A ladder of bounds on the lowest ¹A′, ³A′ and ³A″ levels of CHeH⁷⁺ (isosceles triangle with apex angle 90°, R = 0.8 bohr)

Two electrons move in the continuum around fixed nuclei: He and H are each a distance R from C, at an angle of 90°, where R = 0.8. In atomic units Ĥ = h₁ + h₂ + 1/r₁₂, with h = −∇²/2 − 2/r_He − 6/r_C − 1/r_H. Energies omit the nuclear repulsion, 6/0.8 + 12/0.8 + 2/1.131 ≈ 24.268. The point group is Cs, with He at (0.63, 0, 0), C at (−0.16, −0.11, 0) and H at (−0.28, 0.68, 0). In each of the sectors ¹A′ (totally symmetric), ³A′ and ³A″ (transforming like z), the levels are E₀ ≤ E₁ ≤ …, with each multiplet counted once. Enclose E₀.

Bounds are rounded outwards (lower ones and ρ down, upper ones up). Percentage gaps come from the printed numbers.

The simplest bound unites the centres. With the hydrogen-like g_A = −∇²/2 − 9/r_A, h = (2/9)g_He + (2/3)g_C + (1/9)g_H, so dropping the repulsion and filling each g's shells gives at least −81 for singlets (1s²) and −50.625 for triplets (1s 2s). The states of h below −3.2 are counted by the eigenvalues above 1 of its Birman–Schwinger kernel. Expanding that in 1518 Sturmians, with a bound on the rest, shows that eigenvalue number 15 is at most 0.927, so there are only 14: 10×a′ + 4×a″. Gaussian orbitals |i⟩ approximate those, and 10×a′ + 4×a″ more allow for correlation. Bounds on their residuals prove h ≥ Σ eᵢ|i⟩⟨i| − 3.2(1 − P), where P projects on all 28. These are the main ones used below, with their radius about the centre of charge, their mean inverse distance from each kind of centre (which shows where they sit) and their e:

orbital | √⟨r²⟩ | ⟨1/r_He⟩ | ⟨1/r_C⟩ | ⟨1/r_H⟩ | e
1a′ | 0.344 | 1.27 | 5.99 | 1.26 | −21.777
2a′ | 0.724 | 2.52 | 1.66 | 1.04 | −9.614
3a′ | 0.794 | 1.09 | 1.63 | 1.89 | −8.221
1a″ | 0.805 | 1.11 | 1.65 | 1.05 | −7.601
4a′ | 1.0 | 0.85 | 1.65 | 0.89 | −6.953
5a′ | 1.1 | 1.34 | 1.16 | 1.00 | −4.972
2a″ | 1.3 | 0.99 | 0.93 | 0.75 | −4.347
3a″ | 1.4 | 0.76 | 0.89 | 0.91 | −4.159
4a″ | 1.8 | 0.64 | 0.81 | 0.63 | −3.733

¹A′ has 20·21/2 (a′⊗a′) + 8·9/2 (a″⊗a″) = 246 configurations. ³A′ has 20·19/2 (a′⊗a′) + 8·7/2 (a″⊗a″) = 218 configurations. ³A″ has 20·8 (a′⊗a″) = 160 configurations. Without repulsion a configuration has its bare energy, the sum of its e. A state with an electron outside P is only known to lie above −21.777 − 3.2 = −24.977, a ceiling on every bound from these orbitals. Bazley's projection restores part of the repulsion: by Cauchy–Schwarz, 1/r₁₂ is at least the operator that is (Q r₁₂ Q)⁻¹ on a set Q of configurations and 0 elsewhere, so that replacement lowers every level.

Alone in Q, a configuration is lifted by 1/⟨r₁₂⟩, which is less than its true ⟨1/r₁₂⟩, while the others stay at their bare energies. The lowest few are:

sector | configuration | bare | ⟨r₁₂⟩ | bare + 1/⟨r₁₂⟩ | ⟨1/r₁₂⟩
¹A′ | (1a′)² | −21.777 − 21.777 = −43.554 | 0.3659 | −40.82 | 3.74
¹A′ | 1a′ 2a′ | −21.777 − 9.614 = −31.391 | 0.7959 | −30.13 | 1.67
¹A′ | 1a′ 3a′ | −21.777 − 8.221 = −29.998 | 0.7718 | −28.70 | 1.69
¹A′ | 1a′ 4a′ | −21.777 − 6.953 = −28.730 | 0.8784 | −27.59 | 1.59
³A′ | 1a′ 2a′ | −21.777 − 9.614 = −31.391 | 0.8405 | −30.20 | 1.38
³A′ | 1a′ 3a′ | −21.777 − 8.221 = −29.998 | 0.8223 | −28.78 | 1.44
³A′ | 1a′ 4a′ | −21.777 − 6.953 = −28.730 | 0.9076 | −27.63 | 1.31
³A′ | 1a′ 5a′ | −21.777 − 4.972 = −26.749 | 1.121 | −25.86 | 1.09
³A″ | 1a′ 1a″ | −21.777 − 7.601 = −29.378 | 0.8141 | −28.15 | 1.47
³A″ | 1a′ 2a″ | −21.777 − 4.347 = −26.124 | 1.304 | −25.36 | 0.911
³A″ | 1a′ 3a″ | −21.777 − 4.159 = −25.936 | 1.338 | −25.19 | 0.875
³A″ | 1a′ 4a″ | −21.777 − 3.733 = −25.510 | 1.660 | −24.91 | 0.765

With Q made of all configurations of the lowest orbitals (13 s in all), each sector's first two levels are bounded as follows:

orbitals | size of Q in ¹A′ | E₀ ≥ | E₁ ≥ | size of Q in ³A′ | E₀ ≥ | E₁ ≥ | size of Q in ³A″ | E₀ ≥ | E₁ ≥
1 | 1 | −40.821 | −31.391 | 0 | −31.391 | −29.998 | 0 | −29.378 | −26.124
2 | 3 | −40.773 | −30.099 | 1 | −30.202 | −29.998 | 0 | −29.378 | −26.124
3 | 6 | −40.761 | −30.096 | 3 | −30.201 | −28.780 | 0 | −29.378 | −26.124
4 | 7 | −40.756 | −30.094 | 3 | −30.201 | −28.780 | 3 | −28.147 | −26.124
6 | 16 | −40.701 | −30.071 | 10 | −30.178 | −28.767 | 5 | −28.140 | −26.124
9 | 31 | −40.688 | −30.037 | 22 | −30.155 | −28.758 | 14 | −28.128 | −25.936
14 | 65 | −40.667 | −30.026 | 51 | −30.147 | −28.721 | 40 | −28.087 | −25.345
21 | 141 | −40.585 | −29.953 | 120 | −30.103 | −28.673 | 90 | −28.037 | −25.280
28 | 246 | −40.241 | −29.860 | 218 | −30.060 | −28.624 | 160 | −27.983 | −25.271

For a normalized ψ of K symmetrized correlated Gaussians, λ = ⟨Ĥ⟩ is an upper bound and r = (Ĥ − λ)ψ is the residual. If λ < ρ ≤ E₁, then (Ĥ − E₀)(Ĥ − ρ) ≥ 0, which gives Temple's E₀ ≥ λ − ‖r‖²/(ρ − λ). Even with half its kinetic energy, h is certified to stay above −42. So with T the electrons' kinetic energy and any s > 0, Ĥ + c ≥ (T + s)/2 for c = 84 + s/2. Dividing the product by Ĥ + c discounts the residual's short wavelengths, and gives the weighted bound E₀ ≥ λ − μ(ρ + c)/(ρ − λ) for a certified μ ≥ 2⟨r|(T + s)⁻¹|r⟩. Both norms are rounded up far enough to cover the rounding of λ.

¹A′ has ρ = −29.86, s = 20 and c = 94:

K | λ | ‖r‖² | μ | Temple's bound | weighted bound | seconds
2 | −39.193 | 630 | 1.64 | −106.7 | −50.464 | 0.03
4 | −39.767 | 433 | 0.445 | −83.5 | −42.649 | 0.05
8 | −39.939 | 205 | 0.0669 | −60.3 | −40.365 | 0.1
16 | −39.9614 | 90.8 | 0.0105 | −48.96 | −40.0281 | 0.2
32 | −39.96622 | 37.3 | 0.00146 | −43.66 | −39.97549 | 0.6
64 | −39.966733 | 13.7 | 0.000143 | −41.33 | −39.967641 | 1.8
128 | −39.9667816 | 7.19 | 1.46×10⁻⁵ | −40.679 | −39.9668743 | 6.2

In the last row ρ − λ = 10.1067816, so the weighted bound subtracts 1.46×10⁻⁵·64.14/10.1067816 ≤ 0.0000927.

³A′ has ρ = −28.624, s = 20 and c = 94:

K | λ | ‖r‖² | μ | Temple's bound | weighted bound | seconds
4 | −29.626 | 285 | 0.465 | −314.1 | −59.966 | 0.05
8 | −29.897 | 203 | 0.210 | −189.4 | −40.682 | 0.1
16 | −30.011 | 113 | 0.0528 | −111.5 | −32.500 | 0.3
32 | −30.037 | 49.4 | 0.0109 | −65.0 | −30.542 | 0.7
64 | −30.0420 | 22.4 | 0.00136 | −45.9 | −30.1048 | 2.0
128 | −30.04255 | 8.36 | 0.000171 | −35.94 | −30.05044 | 6.8
256 | −30.04261 | 5.46 | 3.25×10⁻⁵ | −33.90 | −30.04411 | 25

In the last row ρ − λ = 1.41861, so the weighted bound subtracts 3.25×10⁻⁵·65.376/1.41861 ≤ 0.00150.

³A″ has ρ = −25.271, s = 20 and c = 94:

K | λ | ‖r‖² | μ | Temple's bound | weighted bound | seconds
4 | −27.770 | 261 | 0.345 | −132.3 | −37.259 | 0.09
8 | −27.922 | 138 | 0.0626 | −80.0 | −29.545 | 0.2
16 | −27.954 | 67.3 | 0.0149 | −53.1 | −28.336 | 0.4
32 | −27.9612 | 32.0 | 0.00283 | −39.9 | −28.0336 | 1.1
64 | −27.9623 | 12.6 | 0.000624 | −32.65 | −27.9783 | 3.7
128 | −27.96256 | 12.6 | 0.000181 | −32.65 | −27.96719 | 10
256 | −27.96262 | 6.19 | 5.07×10⁻⁵ | −30.27 | −27.96392 | 36

In the last row ρ − λ = 2.69162, so the weighted bound subtracts 5.07×10⁻⁵·68.729/2.69162 ≤ 0.00130.

Here are the lower bounds together. In brackets is each one's gap to the best upper bound, relative to the ionization energy (the ion's ground energy, from a separate trial function, less this level's upper bound: −21.774 + 39.966 = 18.192 for ¹A′, −21.774 + 30.042 = 8.268 for ³A′, −21.774 + 27.962 = 6.188 for ³A″).

method | ¹A′ | ³A′ | ³A″
united centres | −81 (226%) | −50.625 (249%) | −50.625 (366%)
bare | −43.554 (20%) | −31.391 (16%) | −29.378 (23%)
Bazley, one configuration | −40.821 (4.7%) | −30.202 (1.9%) | −28.150 (3.0%)
Bazley, 28 orbitals | −40.241 (1.5%) | −30.060 (0.21%) | −27.983 (0.33%)
Temple | −40.679 (3.9%) | −33.90 (47%) | −30.27 (37%)
weighted | −39.9668743 (0.00051%) | −30.04411 (0.018%) | −27.96392 (0.021%)
E₀ ∈ | [−39.9668743, −39.9667816] | [−30.04411, −30.04261] | [−27.96392, −27.96262]

³A′ − ¹A′ is in [9.9226716, 9.9242643], and the first row whose bound on ³A′ proves that order is "bare". ³A″ − ¹A′ is in [12.0028616, 12.0042543], and the first row whose bound on ³A″ proves that order is "bare". Adding at least 24.267 for the centres puts ¹A′ above −15.700, at least 16.647 above separated ground-state C⁴⁺ + He²⁺ + H⁺ (at most −(6 − 5/16)² ≤ −32.347, by a screened 1s² trial function). Adding at least 24.267 for the centres puts ³A′ above −5.778, at least 14.222 above separated ground-state C⁵⁺ + He⁺ + H⁺ (−18 − 2 = −20). The lowest triplet is ³A′, as the same methods give ³A″ ≥ −27.96392. The last trial functions have these means, which are not bounds (Σ runs over the electrons, and equivalent centres are averaged):

state | kinetic energy | r₁₂ | 1/r₁₂ | Σ1/r_He | Σ1/r_C | Σ1/r_H
¹A′ | 32.254 | 0.397 | 3.424 | 2.559 | 11.335 | 2.520
³A′ | 23.671 | 0.882 | 1.308 | 3.789 | 7.527 | 2.279
³A″ | 22.328 | 0.884 | 1.353 | 2.354 | 7.443 | 2.276